A rational local energy for a cubic-plus-quartic potential in three dimensions

(a) A particle in three dimensions has H = −∇² + V with V = 2r⁴ + 4r³ (ħ²/2m = 1). E₀ is its lowest energy. Bound E₀ by Barta's inequality, with a polynomial factor in the positive function, and by a trial state.
(b) E₀ is its lowest energy with angular momentum ℓ = 1. The rest is as in (a).
(c) E₀ is its lowest energy with angular momentum ℓ = 3. The rest is as in (a).

Bounds are rounded outwards (lower ones down, upper ones up). Gaps and percentages come from the rounded numbers as printed.

(a) The ground state has no node, so work among radial states. Here ∇²ψ = ψ″ + 2ψ′/r, with weight r².

If ψ > 0 and U = Hψ/ψ, the energy of any gψ is ∫ψ²(g′² + Ug²) with the same weight, so E₀ ≥ inf U.

Take ψ = φ = e^(−2r). Then
  ψ′/φ = −2
  ∇²ψ/φ = 4 − 4/r
  U = 2r⁴ + 4r³ − 4 + 4/r
  r(U − 10/3) = 2r⁵ + 4r⁴ − 22r/3 + 4 = (r − 2/3)²(2r³ + 20r²/3 + 8r + 57/8) + (125/216)(r − 6/5)² ≥ 0
so E₀ ≥ 10/3 > 3.33.

Take ψ = (1 + 3r)φ with φ = e^(−3r). Then
  ψ′/φ = −9r
  ∇²ψ/φ = 27r − 27
  U = (6r⁵ + 14r⁴ + 4r³ − 27r + 27)/(1 + 3r)
  (3r + 1)(U − 17/4) = 6r⁵ + 14r⁴ + 4r³ − 159r/4 + 91/4 = (r − 3/4)²(6r³ + 23r² + 281r/8 + 159/4) + 15r/128 + 25/64 ≥ 0
so E₀ ≥ 17/4 = 4.25.

Take ψ = (1 + 3r/2 + 10r²)φ with φ = e^(−4r). Then
  ψ′/φ = −40r² + 14r − 5/2
  ∇²ψ/φ = 160r² − 216r + 52 − 5/r
  U = (20r⁶ + 43r⁵ + 8r⁴ + 4r³ − 160r² + 216r − 52 + 5/r)/(1 + 3r/2 + 10r²)
  r(20r² + 3r + 2)(U − 11/2) = 40r⁷ + 86r⁶ + 16r⁵ + 8r⁴ − 430r³ + 831r²/2 − 115r + 10 = (r − 1/5)²[(r − 4/5)²(40r³ + 166r² + 1476r/5 + 307171/800) + 6493r²/800 + 1803r/500] + 522r/3125 + 5329/31250 ≥ 0
so E₀ ≥ 11/2 = 5.5.

Upper bound. The mean energy of any trial state is at least E₀. The state ψ = e^(−a²r²/2) has ⟨rⁿ⁺²⟩/⟨rⁿ⟩ = (n + 3)/(2a²) and ⟨r⟩ = 2/(√π·a), and kinetic energy 3a²/2. So ⟨H⟩ = 3a²/2 + 15/(2a⁴) + 16/(√π·a³), which has a minimum near a = 1.72, and a = 5/3 gives E₀ ≤ 25/6 + 243/250 + 432/(125√π) < 7.09.

So 5.50 ≤ E₀ ≤ 7.09, a gap of 23% of the zero-point energy. Numerically (uncertified) E₀ ≈ 7.025. On the same scale the lower bounds 3.33, 4.25 and 5.50 miss it by 53%, 40% and 22%, and the upper by 0.93%.

(b) Writing ψ = rYf(r), with Y a spherical harmonic, makes f a radial function in 5 dimensions, with ∇²f = f″ + 4f′/r and weight r⁴.

If f > 0 and U = Hf/f, the energy of any gf is ∫f²(g′² + Ug²) with the same weight, so E₀ ≥ inf U.

Take f = φ = e^(−3r). Then
  f′/φ = −3
  ∇²f/φ = 9 − 12/r
  U = 2r⁴ + 4r³ − 9 + 12/r
  r(U − 8) = 2r⁵ + 4r⁴ − 17r + 12 = r(r − 5/6)²(2r² + 22r/3 + 65/6) + (350/27)(r − 19/20)² + 23r/216 + 65/216 ≥ 0
so E₀ ≥ 8.

Take f = (1 + 3r)φ with φ = e^(−3r). Then
  f′/φ = −9r
  ∇²f/φ = 27r − 45
  U = (6r⁵ + 14r⁴ + 4r³ − 27r + 45)/(1 + 3r)
  (3r + 1)(U − 677/72) = 6r⁵ + 14r⁴ + 4r³ − 1325r/24 + 2563/72 = (r − 5/6)²(6r³ + 24r² + 239r/6 + 895/18) + 173/162 ≥ 0
so E₀ ≥ 677/72 > 9.402.

Take f = (1 − 2r + 8r²)φ with φ = e^(−9r/2). It is positive, as 8r² − 2r + 1 = (r − 1)² + 7r². Then
  f′/φ = −36r² + 25r − 13/2
  ∇²f/φ = 162r² − 657r/2 + 617/4 − 26/r
  U = (16r⁶ + 28r⁵ − 6r⁴ + 4r³ − 162r² + 657r/2 − 617/4 + 26/r)/(1 − 2r + 8r²)
  r(8r² − 2r + 1)(U − 11) = 16r⁷ + 28r⁶ − 6r⁵ + 4r⁴ − 250r³ + 701r²/2 − 661r/4 + 26 = (r − 5/12)²[(r − 5/6)²(16r³ + 68r² + 1151r/9 + 4325/36) + 64(r − 1)² + 61r/432 + 49/5184] + (1/2)(r − 7/8)² + 6055r/186624 + 1667/82944 ≥ 0
so E₀ ≥ 11.

Upper bound. The state f = e^(−a²r²/2) has ⟨rⁿ⁺²⟩/⟨rⁿ⟩ = (n + 5)/(2a²) and ⟨r⟩ = 8/(3√π·a), and kinetic energy 5a²/2. So ⟨H⟩ = 5a²/2 + 35/(2a⁴) + 32/(√π·a³), which has a minimum near a = 1.79, and a = 7/4 gives E₀ ≤ 245/32 + 640/343 + 2048/(343√π) < 12.891.

So 11.000 ≤ E₀ ≤ 12.891, a gap of 15% of the height above the bottom of the well. Numerically (uncertified) E₀ ≈ 12.8029. On the same scale the lower bounds 8.000, 9.402 and 11.000 miss it by 38%, 27% and 14%, and the upper by 0.69%.

(c) Writing ψ = r³Yf(r), with Y a spherical harmonic, makes f a radial function in 9 dimensions, with ∇²f = f″ + 8f′/r and weight r⁸.

Take f = φ = e^(−3r). Then
  f′/φ = −3
  ∇²f/φ = 9 − 24/r
  U = 2r⁴ + 4r³ − 9 + 24/r
  r(U − 83/4) = 2r⁵ + 4r⁴ − 119r/4 + 24 = r(r − 1)²(2r² + 8r + 14) + 20(r − 35/32)² + 19/256 ≥ 0
so E₀ ≥ 83/4 = 20.75.

Take f = (1 − 10r/3 + 13r²/3)φ with φ = e^(−6r). It is positive, as 13r²/3 − 10r/3 + 1 = (13/3)(r − 5/13)² + 14/39. Then
  f′/φ = −26r² + 86r/3 − 28/3
  ∇²f/φ = 156r² − 432r + 314 − 224/(3r)
  U = (26r⁶/3 + 32r⁵/3 − 34r⁴/3 + 4r³ − 156r² + 432r − 314 + 224/(3r))/(1 − 10r/3 + 13r²/3)
  r(13r² − 10r + 3)(U − 71/3) = 26r⁷ + 32r⁶ − 34r⁵ + 12r⁴ − 2327r³/3 + 4598r²/3 − 1013r + 224 = (r − 3/5)²[r(r − 11/10)²(26r² + 602r/5 + 2659/10) + (11688/25)(r − 23/20)² + 199r/3000 + 413/18750] + 3708r/15625 + 109828/78125 ≥ 0
so E₀ ≥ 71/3 > 23.66.

Upper bound. The state f = e^(−a²r²/2) has ⟨rⁿ⁺²⟩/⟨rⁿ⟩ = (n + 9)/(2a²) and ⟨r⟩ = 128/(35√π·a), and kinetic energy 9a²/2. So ⟨H⟩ = 9a²/2 + 99/(2a⁴) + 512/(7√π·a³), which has a minimum near a = 1.91, and a = 15/8 gives E₀ ≤ 2025/128 + 22528/5625 + 262144/(23625√π) < 26.09.

So 23.66 ≤ E₀ ≤ 26.09, a gap of 9.4% of the height above the bottom of the well. Numerically (uncertified) E₀ ≈ 25.976. On the same scale the lower bounds 20.75 and 23.66 miss it by 20% and 8.9%, and the upper by 0.44%.